Weighted Anderson clusters for a spin-(½, ½, 1) Heisenberg strip with three sites, one triangle and one pentagon per cell

Each cell n ∈ ℤ has spins aₙ, bₙ and cₙ of lengths ½, ½ and 1 (ħ = 1), and

H = Σₙ [aₙ·bₙ + aₙ·cₙ + bₙ·cₙ + bₙ·aₙ₊₁ + cₙ·aₙ₊₂].

Bound the ground-state energy per cell, e, by sharing each coupling among its copies in a finite cluster, equally and then optimally.

Gaps come from the printed, rounded bounds.

If the translates of K add up to H, then e is at least K's lowest level. All bounds are verified and rounded outwards. On the consecutive sites c₁, a₂, b₂, c₂, a₃ (written c₁…a₃), equal shares give

K = a₂·b₂ + a₂·c₂ + b₂·c₂ + b₂·a₃ + c₁·a₃.

The sectors of K begin at −2.855 for total spin ½ (6 multiplets), −2.085 for 3/2 (7), −0.631 for 5/2 (4) and 2 for 7/2 (1). The lowest is a root of 2λ³ + 10λ² + 14λ + 5. So e ≥ −2.855.

On c₁…c₃, equal shares give

K = (1/2) (a₂·b₂ + a₃·b₃ + a₂·c₂ + a₃·c₃ + b₂·c₂ + b₃·c₃) + b₂·a₃ + c₁·a₃.

The lowest sectors of K begin at −2.401 for total spin 0 (13 multiplets), −2.60401 for 1 (30), −2.240 for 2 (29) and −1.686 for 3 (17). So e ≥ −2.605.

The lowest multiplet has ⟨a₂·b₂⟩ = 0.21 and ⟨a₃·b₃⟩ = 0.08; ⟨a₂·c₂⟩ = −1.00 and ⟨a₃·c₃⟩ = −0.33; ⟨b₂·c₂⟩ = −0.83 and ⟨b₃·c₃⟩ = −1.00. To first order, moving part of a positive coupling to a copy with a higher mean raises the level, though the joint optimum need not follow this for every copy. Optimizing and rounding gives

K = 0.28 a₂·b₂ + 0.72 a₃·b₃ + 0.12 a₂·c₂ + 0.88 a₃·c₃ + 0.78 b₂·c₂ + 0.22 b₃·c₃ + b₂·a₃ + c₁·a₃.

The lowest sectors of K begin at −2.397 for total spin 0, −2.409 for 1, −2.4182 for 2 and −2.251 for 3. So e ≥ −2.419. This cluster's −2.406 in the table below uses the shares before rounding.

Matrix-product states of bond dimension χ give e ≤ −1.930 (χ = 2), −2.190 (χ = 4), −2.229 (χ = 8), −2.248 (χ = 16), −2.251 (χ = 32) and −2.252 (χ = 48). For 10 of the 17 clusters tried, picked by their results, the table has the lower bound with equal shares, that level's total spin, and the bound with optimized shares. A gap is the distance to −2.252 as a fraction of |e| ≈ 2.252.

cluster | spins | states | equal shares | total spin | gap | optimized | gap | time
c₁…a₃ | 5 | 72 | −2.855 | ½ | 27% | −2.855 | 27% | 0.02 s
b₁…a₃ | 6 | 144 | −2.829 | 0 | 26% | −2.829 | 26% | 0.02 s
c₁…c₃ | 7 | 432 | −2.605 | 1 | 16% | −2.406 | 6.8% | 0.06 s
a₁…b₃ | 8 | 576 | −2.771 | 0 | 23% | −2.518 | 12% | 0.1 s
b₁…c₃ | 8 | 864 | −2.552 | ½ | 13% | −2.367 | 5.1% | 0.1 s
c₁…a₄ | 8 | 864 | −2.429 | 3/2 | 7.9% | −2.366 | 5.1% | 0.1 s
b₁…a₄ | 9 | 1728 | −2.433 | 1 | 8.0% | −2.346 | 4.2% | 0.2 s
a₁…a₄ | 10 | 3456 | −2.460 | ½ | 9.2% | −2.338 | 3.8% | 0.4 s
c₁…a₅ | 11 | 10368 | −2.421 | ½ | 7.5% | −2.331 | 3.5% | 0.9 s
b₁…c₄ | 11 | 10368 | −2.407 | ½ | 6.9% | −2.337 | 3.8% | 1 s

So −2.331 ≤ e ≤ −2.252. The lower bound comes from the row c₁…a₅, by a separate certificate that is not printed. Optimized, c₁…c₃ already beats the −2.407 of eleven spins with equal shares. The cluster a₁…b₃, which cuts b₀·a₁, c₋₁·a₁, c₀·a₂ on the left and a₃·c₃, b₃·c₃, b₃·a₄, c₂·a₄ on the right, leaves an optimized gap of 0.266, which is 2.3 times the 0.114 of c₁…a₄, which cuts a₁·c₁, b₁·c₁, b₁·a₂, c₀·a₂ on the left and a₄·b₄, a₄·c₄, c₃·a₅ on the right.

On c₁…a₅, the rounded shares below, listed from left to right, prove e ≥ −2.332. This cluster's −2.331 in the table above uses the shares before rounding. At the optimum, some state of the lowest level gives all copies of a term one mean. The means are uncertified.

term | copies' means at equal shares | new shares | common mean at the optimum | trial state
aₙ·bₙ | 0.23, 0.13, 0.19 | 0.36, 0.37, 0.27 | 0.179 | 0.162
aₙ·cₙ | −0.95, −0.40, −0.74 | 0.18, 0.36, 0.46 | −0.603 | −0.530
bₙ·cₙ | −0.83, −0.90, −0.92 | 0.47, 0.42, 0.11 | −0.906 | −0.881
bₙ·aₙ₊₁ | −0.26, −0.26, −0.27 | 0.39, 0.57, 0.04 | −0.258 | −0.285
cₙ·aₙ₊₂ | −0.86, −0.56, −0.87 | 0.23, 0.64, 0.13 | −0.743 | −0.718

Periodic rings have the uncertified energies per cell −2.0859 for 3 cells (above [−2.331, −2.252]) and −2.3243 for 4 (inside).

With coupling J on cₙ·aₙ₊₂, the cluster c₁…c₃ has these rounded best shares. The upper bounds use χ ≤ 16.

J | equal-share bound | shares of aₙ·bₙ | aₙ·cₙ | bₙ·cₙ | e ≥ | e ≤
0.25 | −2.060 | 0.35, 0.65 | 0.15, 0.85 | 0.75, 0.25 | −1.929 | −1.895
0.5 | −2.206 | 0.35, 0.65 | 0.15, 0.85 | 0.75, 0.25 | −2.048 | −1.968
1.5 | −3.058 | 0.25, 0.75 | 0.1, 0.9 | 0.8, 0.2 | −2.852 | −2.655
2 | −3.532 | 0.2, 0.8 | 0.1, 0.9 | 0.8, 0.2 | −3.300 | −3.114